Frustrating spins 1/2 and 1 on an 8-site fragment of the face-centred cubic lattice

Sites 1, 2, 3, 4, 7, 8 have spin s = 1; sites 5, 6 have spin s = 1/2. H = Σ J Sᵢ·Sⱼ over 10 bonds:
J = 1 on 1–5, 2–6, 3–5, 4–6, 5–7, 6–8
J = −1 on 1–2, 3–4
J = x on 1–3, 2–4
As x rises from 0, bound the first point x* at which the ground state's total spin changes.

Bounds are rounded outwards (lower ones down, upper ones up), and the intercepts and slopes of the states' lines are rounded up. Percentages come from the printed bounds.

Write H = A + xB. For x ≤ 0, Lieb–Mattis applies to the sublattices {1,2,3,4,7,8} and {5,6}, of spins 6×1 = 6 and 2×1/2 = 1, so S = 5. Let E be the lowest energy with S = 5, and F that of the other 7 sectors. Certified diagonalization (<0.1 s) gives, at x = 0:
S | multiplets | energy ≥ | slope ⟨B⟩ ≤
1 | 127 | −4.389 | −2.121
2 | 145 | −4.672 | −0.068
3 | 113 | −5.121 | 1.987
4 | 64 | −5.539 | 2.000
5 | 26 | −5.881 | 2.000
6 | 7 | −2.501 | 2.001
7 | 1 | 0.999 | 2.001
The one sector left out has energy ≥ −4.268.

Split B into solvable pieces:
  S₁·S₃ ≥ −1×(1 + 1) = −2; likewise S₂·S₄
So B ≥ −2×2 = −4. By Weyl, F ≥ −5.539 − 4x while E's state at x = 0 gives E ≤ −5.88 + 2x, so x* ≥ 0.341/6 ≥ 0.0568.

E and F are concave, so they lie above their chords and below their states' lines ⟨A⟩ + x⟨B⟩. The spin holds while one of E's lines is under F's chords, and has changed once one of F's lines is under E's chords. A coarse scan first finds the spin changed at x = 0.5, so start there.
x = 0.5: E ≥ −4.881 with line −5.88 + 2x, and F ≥ −5.755 (S = 2) with line −4.421 − 2.666x.
  −5.88 + 2x minus F's chord is −0.341 at 0 and 0.875 at 0.5, so x* ≥ 0.5×0.341/1.216 ≥ 0.14.
  −4.421 − 2.666x minus E's chord is 1.46 at 0 and −0.873 at 0.5, so x* ≤ 0.5×1.46/2.333 ≤ 0.32.
x = 0.2: E ≥ −5.481 with line −5.88 + 2x, and F ≥ −5.379 (S = 4) with line −5.378 + 0x.
  [0, 0.2] is safe: at worst, at 0.2, −5.480 < −5.379.
  −5.88 + 2x minus F's chord is −0.101 at 0.2 and 0.875 at 0.5, so x* ≥ 0.2 + 0.3×0.101/0.976 ≥ 0.231.
  −5.378 + 0x minus E's chord is 0.103 at 0.2 and −0.497 at 0.5, so x* ≤ 0.2 + 0.3×0.103/0.6 ≤ 0.252.
x = 0.26: E ≥ −5.3606 with line −5.8805 + 2x, and F ≥ −5.3782 (S = 4) with line −5.378 − 0.0001x.
  −5.8805 + 2x minus F's chord is −0.1015 at 0.2 and 0.0177 at 0.26, so x* ≥ 0.2 + 0.06×0.1015/0.1192 ≥ 0.2510.
  −5.378 − 0.0001x minus E's chord is 0.10298 at 0.2 and −0.017426 at 0.26, so x* ≤ 0.2 + 0.06×0.10298/0.120406 ≤ 0.2514.

So 0.2510 ≤ x* ≤ 0.2514. The width is 0.16% of the lower end, and Weyl's bound reached 23% of that end. Classical spins start to cant near 0.250. Further diagonalization finds a ground state with S = 4 at x = 0.252; S = 2 at x = 0.5; S = 0 at x = 1, 1.5, 2, 3, 5 and 10.